Proving Temple's hypothesis for ¹Σg⁺, ³Σu⁺ and ¹Σu⁺ in Li₂H₂⁶⁺ (line, R = 1.25 bohr)

Two electrons move in the continuum around fixed nuclei: H(1), Li(1), Li(2) and H(2) lie on a line in that order, with spacing R, where R = 1.25. In atomic units Ĥ = h₁ + h₂ + 1/r₁₂, with h = −∇²/2 − 1/r_H(1) − 3/r_Li(1) − 3/r_Li(2) − 1/r_H(2). Energies omit the nuclear repulsion, 2·3/1.25 + 9/1.25 + 2·3/2.5 + 1/3.75 ≈ 14.667. The point group is D∞h, of whose rotations about the z axis only multiples of 45° are used to sort the states. In each of the sectors ¹Σg⁺ (totally symmetric), ³Σu⁺ (transforming like z) and ¹Σu⁺, the levels are E₀ ≤ E₁ ≤ …, with each multiplet counted once. How much repulsion must a bound on E₁ keep for Temple's inequality to bound E₀?

Bounds are rounded outwards (lower ones and ρ down, upper ones up). Gaps and widths come from the printed numbers, and the gaps are rounded up.

For a normalized ψ of K symmetrized correlated Gaussians, λ = ⟨Ĥ⟩ is an upper bound and r = (Ĥ − λ)ψ is the residual. If λ < ρ ≤ E₁, then (Ĥ − E₀)(Ĥ − ρ) ≥ 0, which gives Temple's E₀ ≥ λ − ‖r‖²/(ρ − λ). Even with half its kinetic energy, h is certified to stay above −14.3. So with T the electrons' kinetic energy and any s > 0, Ĥ + c ≥ (T + s)/2 for c = 28.6 + s/2. Dividing the product by Ĥ + c discounts the residual's short wavelengths, and gives the weighted bound E₀ ≥ λ − μ(ρ + c)/(ρ − λ) for a certified μ ≥ 2⟨r|(T + s)⁻¹|r⟩. Both norms are rounded up far enough to cover the rounding of λ.

The states of h below −1.44 are counted by the eigenvalues above 1 of its Birman–Schwinger kernel. Expanding that in 2024 Sturmians, with a bound on the rest, shows that eigenvalue number 31 is at most 0.981, so there are only 30: 6×σg + 4×σu + 4×πu + 2×πg + 2×δg + δu + φu. Gaussian orbitals |i⟩ approximate those, and 2×σg + σu + πg + πu more, marked °, allow for correlation. Bounds on their residuals prove h ≥ Σ eᵢ|i⟩⟨i| − 1.44(1 − P), where P projects on all 37. These are the main ones used below, with their radius about the centre of charge, their mean inverse distance from each kind of centre (which shows where they sit) and their e:

orbital | √⟨r²⟩ | ⟨1/r_H(1)⟩ | ⟨1/r_Li(1)⟩ | e
1σg | 0.761 | 0.58 | 1.90 | −8.536
1σu | 0.873 | 0.62 | 2.01 | −7.520
2σg | 1.66 | 0.86 | 0.83 | −4.132
2σu | 1.9 | 0.88 | 0.77 | −3.709
3σg | 1.6 | 0.47 | 0.90 | −3.510
4σg | 2.4 | 0.61 | 0.67 | −2.360
4σu | 3.3 | 0.43 | 0.45 | −1.963
7σg° | 1.8 | 0.58 | 1.02 | −1.226
5σu° | 2.2 | 0.62 | 1.39 | −0.936
8σg° | 1.9 | 0.58 | 1.84 | −0.916

Without repulsion a configuration has its bare energy, the sum of its e. A state with an electron outside P is only known to lie above −8.536 − 1.44 = −9.976, a ceiling on every bound from these orbitals. Bazley's projection restores part of the repulsion: by Cauchy–Schwarz, 1/r₁₂ is at least the operator that is (Q r₁₂ Q)⁻¹ on a set Q of configurations and 0 elsewhere, so that replacement lowers every level. A bound is set either by an eigenvalue of the matrix inside Q or by something left outside. Q starts from the lowest two configurations. Each later step adds the lowest one outside if that holds the bound down, and otherwise the one that gains most at that step. The first few give a certificate: with their bare energies D on a diagonal and a rounded matrix M ≥ Q r₁₂ Q, completing squares in D + M⁻¹ − x leaves as many negative ones as there are eigenvalues below x. That is done with the exact M⁻¹ and shown rounded, without terms under 0.0005, and rounding M and x can leave it a little below the table's row for the same configurations. The conclusions use each table's last row, and not these short certificates. Each table also shows how far below λ the two bounds on E₀ fall with that ρ, rounded up.

¹Σg⁺ has 8·9/2 (σg⊗σg) + 5·6/2 (σu⊗σu) + 5·6/2 (πu⊗πu) + 3·4/2 (πg⊗πg) + 2·3/2 (δg⊗δg) + 1·2/2 (δu⊗δu) + 1·2/2 (φu⊗φu) = 77 configurations. With K = 256 (110 s), λ = −15.84043480, ‖r‖² = 0.337, s = 5, c = 31.1 and μ = 1.03×10⁻⁶.

added to Q | its bare energy | ρ set by | ρ | ρ − λ | Temple gap | weighted gap
nothing |  | (1σu)² | −15.040 | 0.80043480 | 0.422 | 0.00002067
(1σg)² | −8.536 − 8.536 = −17.072 | (1σu)² | −15.040 | 0.80043480 | 0.422 | 0.00002067
(1σu)² | −7.520 − 7.520 = −15.040 | Q's matrix | −13.952 | 1.88843480 | 0.179 | 0.00000936
1σu 2σu | −7.520 − 3.709 = −11.229 | Q's matrix | −13.922 | 1.91843480 | 0.176 | 0.00000923
1σg 3σg | −8.536 − 3.510 = −12.046 | Q's matrix | −13.902 | 1.93843480 | 0.174 | 0.00000914
1σu 5σu° | −7.520 − 0.936 = −8.456 | Q's matrix | −13.892 | 1.94843480 | 0.173 | 0.00000910
1σu 4σu | −7.520 − 1.963 = −9.483 | Q's matrix | −13.878 | 1.96243480 | 0.172 | 0.00000904
all 77 |  | Q's matrix | −13.770 | 2.07043480 | 0.163 | 0.00000863

Dropping the repulsion already gives ρ > λ. For the first three, with x = −13.924:

rows of M | rows of M⁻¹, to four decimals | diagonal of D + M⁻¹ − x
0.973  −0.337  −0.005 | 1.1549  0.3664  0.0487 | −1.9931
−0.337  1.094  −0.240 | 0.3664  1.0561  0.1326 | −0.0599
−0.005  −0.240  1.925 | 0.0487  0.1326  0.5361 | 3.2311

The quadratic form is about 3.231(v₃ + 0.015v₁ + 0.041v₂)² − 1.994(v₁ − 0.183v₂)² + 0.0012v₂². Outside Q nothing is below 1σg 2σg at −12.668, so E₁ ≥ −13.924, against the table's −13.922.

³Σu⁺ has 8·5 (σg⊗σu) + 5·3 (πu⊗πg) + 2·1 (δg⊗δu) = 57 configurations. With K = 256 (110 s), λ = −15.25861105, ‖r‖² = 0.336, s = 5, c = 31.1 and μ = 7.67×10⁻⁷.

added to Q | its bare energy | ρ set by | ρ | ρ − λ | Temple gap | weighted gap
nothing |  | 1σg 2σu | −12.245 | 3.01361105 | 0.112 | 0.00000480
1σg 1σu | −8.536 − 7.520 = −16.056 | 1σg 2σu | −12.245 | 3.01361105 | 0.112 | 0.00000480
1σg 2σu | −8.536 − 3.709 = −12.245 | Q's matrix | −11.723 | 3.53561105 | 0.0951 | 0.00000421
1σg 4σu | −8.536 − 1.963 = −10.499 | Q's matrix | −11.710 | 3.54861105 | 0.0947 | 0.00000420
1σg 5σu° | −8.536 − 0.936 = −9.472 | Q's matrix | −11.696 | 3.56261105 | 0.0944 | 0.00000418
1σu 4σg | −7.520 − 2.360 = −9.880 | Q's matrix | −11.692 | 3.56661105 | 0.0943 | 0.00000418
1σu 7σg° | −7.520 − 1.226 = −8.746 | Q's matrix | −11.690 | 3.56861105 | 0.0942 | 0.00000418
all 57 |  | Q's matrix | −11.679 | 3.57961105 | 0.0939 | 0.00000417

Dropping the repulsion already gives ρ > λ. For the first three, with x = −11.711:

rows of M | rows of M⁻¹, to four decimals | diagonal of D + M⁻¹ − x
1.377  −0.178  −0.070 | 0.7370  0.0730  0.0258 | −3.6080
−0.178  1.941  −0.410 | 0.0730  0.5370  0.0713 | 0.0030
−0.070  −0.410  3.159 | 0.0258  0.0713  0.3264 | 1.5384

The quadratic form is about −3.608(v₁ − 0.020v₂ − 0.007v₃)² + 1.539(v₃ + 0.047v₂)² + 0.0011v₂². Outside Q nothing is below 1σu 2σg at −11.652, so E₁ ≥ −11.711, against the table's −11.710.

¹Σu⁺ has 8·5 (σg⊗σu) + 5·3 (πu⊗πg) + 2·1 (δg⊗δu) = 57 configurations. With K = 256 (110 s), λ = −14.2592640, ‖r‖² = 0.324, s = 5, c = 31.1 and μ = 1.80×10⁻⁶.

added to Q | its bare energy | ρ set by | ρ | ρ − λ | Temple gap | weighted gap
nothing |  | 1σg 2σu | −12.245 | 2.0142640 | 0.161 | 0.0000169
1σg 1σu | −8.536 − 7.520 = −16.056 | 1σg 2σu | −12.245 | 2.0142640 | 0.161 | 0.0000169
1σg 2σu | −8.536 − 3.709 = −12.245 | Q's matrix | −11.705 | 2.5542640 | 0.127 | 0.0000137
1σg 4σu | −8.536 − 1.963 = −10.499 | Q's matrix | −11.690 | 2.5692640 | 0.127 | 0.0000136
1σg 5σu° | −8.536 − 0.936 = −9.472 | Q's matrix | −11.670 | 2.5892640 | 0.126 | 0.0000136
1σu 8σg° | −7.520 − 0.916 = −8.436 | Q's matrix | −11.666 | 2.5932640 | 0.125 | 0.0000135
1σu 3σg | −7.520 − 3.510 = −11.030 | Q's matrix | −11.662 | 2.5972640 | 0.125 | 0.0000135
all 57 |  | Q's matrix | −11.645 | 2.6142640 | 0.124 | 0.0000134

Dropping the repulsion already gives ρ > λ. For the first three, with x = −11.691:

rows of M | rows of M⁻¹, to four decimals | diagonal of D + M⁻¹ − x
0.704  −0.185  −0.069 | 1.4656  0.1523  0.0523 | −2.8994
−0.185  1.924  −0.419 | 0.1523  0.5511  0.0765 | −0.0029
−0.069  −0.419  3.155 | 0.0523  0.0765  0.3283 | 1.5203

The quadratic form is about −2.899(v₁ − 0.053v₂ − 0.018v₃)² + 1.521(v₃ + 0.052v₂)² + 0.0009v₂². Outside Q nothing is below 1σu 2σg at −11.652, so E₁ ≥ −11.691, against the table's −11.690.

Below, E₀ is enclosed by λ and the smallest gap. Separate Ritz calculations bound E₁ from above. The width of E₀'s enclosure is given relative to the ionization energy (the ion's ground energy, from a separate trial function, less this level's upper bound: −8.534 + 15.840 = 7.306 for ¹Σg⁺, −8.534 + 15.258 = 6.724 for ³Σu⁺, −8.534 + 14.259 = 5.725 for ¹Σu⁺).

sector | leading configurations of E₀ → E₁ (uncertified) | E₀ | width | E₁ | E₁ − E₀
¹Σg⁺ | (1σg)² (93%) → (1σu)² (91%) | [−15.84044343, −15.84043480] | 0.00012% | [−13.77, −13.633] | [2.070, 2.208]
³Σu⁺ | 1σg 1σu (over 99%) → 1σg 2σu (96%) | [−15.25861522, −15.25861105] | 0.000062% | [−11.679, −11.662] | [3.579, 3.597]
¹Σu⁺ | 1σg 1σu (97%) → 1σg 2σu (89%) | [−14.2592774, −14.2592640] | 0.00023% | [−11.645, −11.610] | [2.614, 2.650]

The second Ritz value of ψ's Gaussians, −11.651 in ³Σu⁺ and −11.607 in ¹Σu⁺, is above E₁ and would be a false ρ. The lowest triplet is ³Σu⁺, as the same methods give ³Σg⁺ ≥ −12.018, ³Πu ≥ −12.006, ³Πg ≥ −11.116 and at least −10.594 in every other sector.